Free energy of the face-cubic antiferromagnet on the square lattice with axial second neighbours

The infinite square lattice with axial second neighbours has a site at each integer (x,y). Bonds join sites that differ by (1,0), (0,1) or (2,0). Each site has a unit vector along one of the axes X, Y, Z or their opposites x, y, z, and cᵢⱼ is the scalar product of two of them. The Boltzmann weight has a factor (3/5)^cᵢⱼ for each bond. Z sums these weights on a box of N sites with free boundaries. Bound p = lim (ln Z)/N, which is −βf per site.

Bounds are rounded outwards (lower ones down, upper ones up). Gaps and percentages come from the printed numbers, unless stated otherwise.

The best product state found is uniform. Its mean log weight is zero, so its entropy gives p ≥ 1.7917 (Gibbs–Bogoliubov).

Order the sites by y, then x, and write the weight as a product of one factor W per site, which depends on that site and on a few earlier ones, its shield. Summing over the last site turns its W into a number R(shield), and so on backwards, so each site multiplies Z by between min R and max R. Moving a positive factor from some sites in one W to their translates in another leaves p unchanged, and can make R more even. Site 0 is the origin, and its shield is the first k of 1, 2, … = (−1,0), (−2,0), (0,−1), (2,−1), (1,−1), (3,−1), (4,−1). Shield states are listed up to rotations and reflections of all the spins together.

With nothing moved, only the sites that interact with site 0 matter.
W = (3/5)^(c₀₁ + c₀₂ + c₀₃), so R(XXX) = 0.216 + 4 + 4.630 = 8.846, R(XXY) = R(XYX) = R(XYY) = 0.36000 + 0.60000 + 2 + 2.77778 + 1.66667 ≈ 7.404, R(XYZ) = 3×0.6000 + 3×1.6667 ≈ 6.800, and otherwise R = 6.267.
Hence, rounding outwards, 6.266 ≤ e^p ≤ 8.846, and 1.835 ≤ p ≤ 2.180.

At k = 3, move factors from 1,2 to 0,1.
W = (3/5)^(c₀₁ + c₀₂ + c₀₃) · (8/7)^(c₀₁ − c₁₂), so R(XXX) = 7.261, R(XXY) = 6.220, R(XXx) = 0.600 + 4×0.875 + 1.276 = 5.376, R(XYX) = 7.109, R(XYY) = 7.282, R(XYZ) = 6.677, R(XYx) = 6.285, R(XYy) = 6.144, R(XxX) = 7.022, R(XxY) = 7.182, R(Xxx) = 2.17687 + 4×1.14286 + 0.60000 ≈ 7.348.
Hence, rounding outwards, 5.376 ≤ e^p ≤ 7.349, and 1.681 ≤ p ≤ 1.995.

At k = 4, move factors from 1,2 to 0,1 and 2,3 to 0,4.
W = (3/5)^(c₀₁ + c₀₂ + c₀₃) · (12/11)^(c₀₁ − c₁₂) · (11/10)^(c₀₄ − c₂₃). The 48 sums run from R(XXxX) = 0.7260 + 4×1.0083 + 1.4005 ≈ 6.160 to R(XxXx) = 0.714 + 4×1.200 + 2.017 = 7.531.
Hence, rounding outwards, 6.159 ≤ e^p ≤ 7.531, and 1.817 ≤ p ≤ 2.020.

At k = 5, move factors from 1,2 to 0,1; 1,3 to 0,5; 1,5 to 0,4; 2,3 to 0,4 and 3,5 to 1,0.
W = (3/5)^(c₀₁ + c₀₂ + c₀₃) · (13/12)^(c₀₁ + c₀₄ − c₁₂ − c₂₃) · (31/29)^(c₀₅ − c₁₃) · (45/46)^(c₀₄ − c₁₅) · (78/79)^(c₀₁ − c₃₅). The 236 sums run from R(XXYXx) = 0.345 + 0.542 + 2×0.903 + 2.365 + 1.505 = 6.563 to R(XxXxX) = 0.73581 + 4×1.13668 + 1.75594 ≈ 7.038.
Hence, rounding outwards, 6.562 ≤ e^p ≤ 7.039, and 1.881 ≤ p ≤ 1.952.

Next, arbitrary moved factors are optimized for each side separately, the lower one by a local search. The upper bound is then the Markov entropy decomposition, which replaces the entropy per site by that of a site given its shield. Gaps are relative to Δ = p − 1.7918, the gain over uniformly random states, which is 0.121 at the midpoint of the best bounds.
k | shield states | p ≥ | p ≤ | gap/Δ | time
3 | 11 | 1.835 | 1.987 | 126% | 0.09 s
4 | 48 | 1.835 | 1.969 | 111% | 0.1 s
5 | 236 | 1.890 | 1.934 | 36% | 0.2 s
6 | 1,248 | 1.903 | 1.923 | 17% | 0.8 s
7 | 6,896 | 1.907 | 1.919 | 9.9% | 13 s

Adding (1,−1) at k = 5 divides the gap by 3.0, while adding (2,−1) at k = 4 removes 12% of it. The Bethe approximation, 1.9222, lies 2.6% of Δ above the best upper bound. At k = 5, the upper bound is 2.180 with nothing moved, no better with one-site factors, 1.935 with pairs and 1.934 with triples, as with all factors. Leaving one site that doesn't interact with site 0 out of the k = 5 shield raises the unrounded upper bound by these shares of Δ: (2,−1) 44%, (1,−1) 29%.

The local distribution that attains the k = 7 upper bound has, uncertified, ⟨cᵢⱼ⟩ = −0.167, against 0 in the product state. With the weight (3/5)^(cᵢⱼ) changed to w^(cᵢⱼ), w = 1/2 gives p ≤ 2.029 and w = 18/25 gives p ≤ 1.844. As p is convex in ln w, with slope 3⟨cᵢⱼ⟩, chords to p ≥ 1.907 prove −0.23 ≤ ⟨cᵢⱼ⟩ ≤ −0.11, averaged over bonds. For the entropy s = p − 3⟨cᵢⱼ⟩ ln(3/5) that means 1.55 ≤ s ≤ 1.76, out of ln 6 = 1.792.